Borromean windows of AABC and its parts, in Gaussian wells

Particles move in the three-dimensional continuum at zero total momentum, with H = Σkᵢpᵢ² + gΣxᵢⱼ v(rᵢⱼ), p = −i∇ and v(r) = −exp(−r²). Here k = ħ²/2m is 1/2 for A, 1 for B and 1/10 for C, and x is 0.33 for AA, 1 for AB, 0.34 for AC and 0.73 for BC. Like particles are bosons. For AAB, AAC, ABC and AABC, numbered as written, bound the critical g above which H has negative spectrum. Which can be bound while none of their parts is?

Bounds are rounded outwards (lower ones down, upper ones up), which can only narrow a proved window. The table's ratios come from the printed bounds, and are also rounded outwards.

Counting nodes at zero energy shows that p² + gv first binds at g₀ ∈ [2.684, 2.6841]. So a pair binds at g₀(kᵢ + kⱼ)/x, which is in [8.133, 8.134] for AA, [4.026, 4.027] for AB, [4.736, 4.737] for AC and [4.044, 4.045] for BC.
If the kinetic energy T is at least Σaᵢⱼpᵢⱼ², with each pᵢⱼ conjugate to rᵢⱼ, then H ≥ 0 for g ≤ g₀ min(a/x). The naive shares (kᵢ + kⱼ)/(number of bodies − 1) drop each pair's overall motion, and Hall and Post's (kᵢ + kⱼ)(mᵢ + mⱼ)/Σm do not. Better still, take a simplex with squared edges Dᵢⱼ, put (Dⱼₗ − Dᵢₗ)/2Dᵢⱼ of each spectator's pₗ into pᵢⱼ, match T whenever pᵢ = −pⱼ and the rest vanish, and tune D until a is nearly proportional to x. Shares and their equations are exact rationals, used unrounded, and decimals of a/x are rounded down. In the other direction, a trial state has negative energy above g = ⟨T⟩/⟨−Σxv⟩.

AAB. For AA and AB, the naive a/x = (50/33, 3/4) gives 2.013, and Hall and Post's (80/33, 9/10) gives 2.415. Edges D₁₂ = 24 and D₁₃ = 23 give p₁₂ = (p₁ − p₂)/2 and p₁₃ = (p₁ − p₃)/2 − (1/46)p₂. Matching needs
a₁₂ + 0.5444 a₁₃ ≈ 1
(1/4) a₁₂ + 1.2287 a₁₃ ≈ 1.5
so T ≈ 0.3772 p₁₂² + 1.144 (p₁₃² + p₂₃²). Now a/x ≥ (1.142, 1.144), and nothing binds up to 3.065. A Gaussian with ⟨r²⟩ ≈ (3.11, 2.98) has ⟨T⟩ ≤ 1.999 and ⟨Σxv⟩ ≤ −0.4483, so its energy is negative from g = 4.460.

AAC. For AA and AC, the naive a/x = (50/33, 15/17) gives 2.368, and Hall and Post's (0.8658, 1.512) gives only 2.323. Edges D₁₂ = 37 and D₁₃ = 24 give p₁₂ = (p₁ − p₂)/2 and p₁₃ = (p₁ − p₃)/2 − (13/48)p₂. Matching needs
a₁₂ + 1.1884 a₁₃ ≈ 1
(1/4) a₁₂ + 1.0525 a₁₃ ≈ 0.6
so T ≈ 0.4494 p₁₂² + 0.4633 (p₁₃² + p₂₃²). Now a/x ≥ (1.361, 1.362), and nothing binds up to 3.652. A Gaussian with ⟨r²⟩ ≈ (4.12, 2.73) has ⟨T⟩ ≤ 1.009 and ⟨Σxv⟩ ≤ −0.1889, so its energy is negative from g = 5.342.

ABC. For AB, AC and BC, the naive a/x = (3/4, 15/17, 0.7534) gives 2.013, and Hall and Post's (9/26, 1.628, 1.275) gives only 0.929. Edges D₁₂ = 53, D₁₃ = 36 and D₂₃ = 43 give p₁₂ = (p₁ − p₂)/2 + (7/106)p₃, p₁₃ = (p₁ − p₃)/2 − (5/36)p₂ and p₂₃ = (p₂ − p₃)/2 − (17/86)p₁. Matching needs
a₁₂ + 0.4082 a₁₃ + 0.4867 a₂₃ ≈ 1.5
0.1883 a₁₂ + a₁₃ + 0.0914 a₂₃ ≈ 0.6
0.3204 a₁₂ + 0.1304 a₁₃ + a₂₃ ≈ 1.1
so T ≈ 1.002 p₁₂² + 0.3442 p₁₃² + 0.7340 p₂₃². Now a/x ≥ (1.002, 1.012, 1.005), and nothing binds up to 2.689. A Gaussian with ⟨r²⟩ ≈ (3.45, 2.46, 2.87) has ⟨T⟩ ≤ 1.545 and ⟨Σxv⟩ ≤ −0.3928, so its energy is negative from g = 3.934.

AABC. For AA, AB, AC and BC, the naive a/x = (1.010, 1/2, 10/17, 0.5022) gives 1.342, and Hall and Post's (0.8080, 3/10, 24/17, 1.105) gives only 0.805. Edges D₁₂ = 93, D₁₃ = 91, D₁₄ = 63 and D₃₄ = 68 give p₁₂ = (p₁ − p₂)/2, p₁₃ = (p₁ − p₃)/2 − (1/91)p₂ + (5/182)p₄, p₁₄ = (p₁ − p₄)/2 − (5/21)p₂ − (23/126)p₃ and p₃₄ = (p₃ − p₄)/2 − (7/34)(p₁ + p₂). Matching needs
a₁₂ + 0.5222 a₁₃ + 1.0896 a₁₄ ≈ 1
(1/4) a₁₂ + 1.2391 a₁₃ + 0.4689 a₁₄ + 0.4983 a₃₄ ≈ 1.5
(1/4) a₁₂ + 0.2248 a₁₃ + 1.0686 a₁₄ + 0.0865 a₃₄ ≈ 0.6
0.5565 a₁₃ + 0.2016 a₁₄ + a₃₄ ≈ 1.1
so T ≈ 0.2717 p₁₂² + 0.8120 (p₁₃² + p₂₃²) + 0.2792 (p₁₄² + p₂₄²) + 0.5919 p₃₄². Now a/x ≥ (0.8234, 0.8120, 0.8211, 0.8107), and nothing binds up to 2.175. A Gaussian with ⟨r²⟩ ≈ (3.54, 3.43, 2.47, 2.64) has ⟨T⟩ ≤ 2.253 and ⟨Σxv⟩ ≤ −0.7065, so its energy is negative from g = 3.189.

Sums of correlated Gaussians (their number and time in brackets) give upper bounds. The last column is the critical g relative to the g at which one of the cluster's pairs first binds, so it is at most 1.
cluster | critical g ≥ | ≤, small basis | ≤, large basis | ratio
AAB | 3.065 | 3.622 (8, 0.1 s) | 3.605 (32, 0.9 s) | [0.761, 0.896]
AAC | 3.652 | 4.322 (8, 0.1 s) | 4.302 (32, 1 s) | [0.770, 0.909]
ABC | 2.689 | 3.252 (8, 0.1 s) | 3.222 (32, 0.6 s) | [0.667, 0.801]
AABC | 2.175 | 2.767 (10, 0.2 s) | 2.752 (48, 2.9 s) | [0.540, 0.684]
AAB is bound with no bound part for 3.605 < g ≤ 4.026. AAC is bound with no bound part for 4.302 < g ≤ 4.736. ABC is bound with no bound part for 3.222 < g ≤ 4.026. AABC has negative spectrum before any pair does, but ABC is only excluded up to 2.689, so which of them binds first is undecided.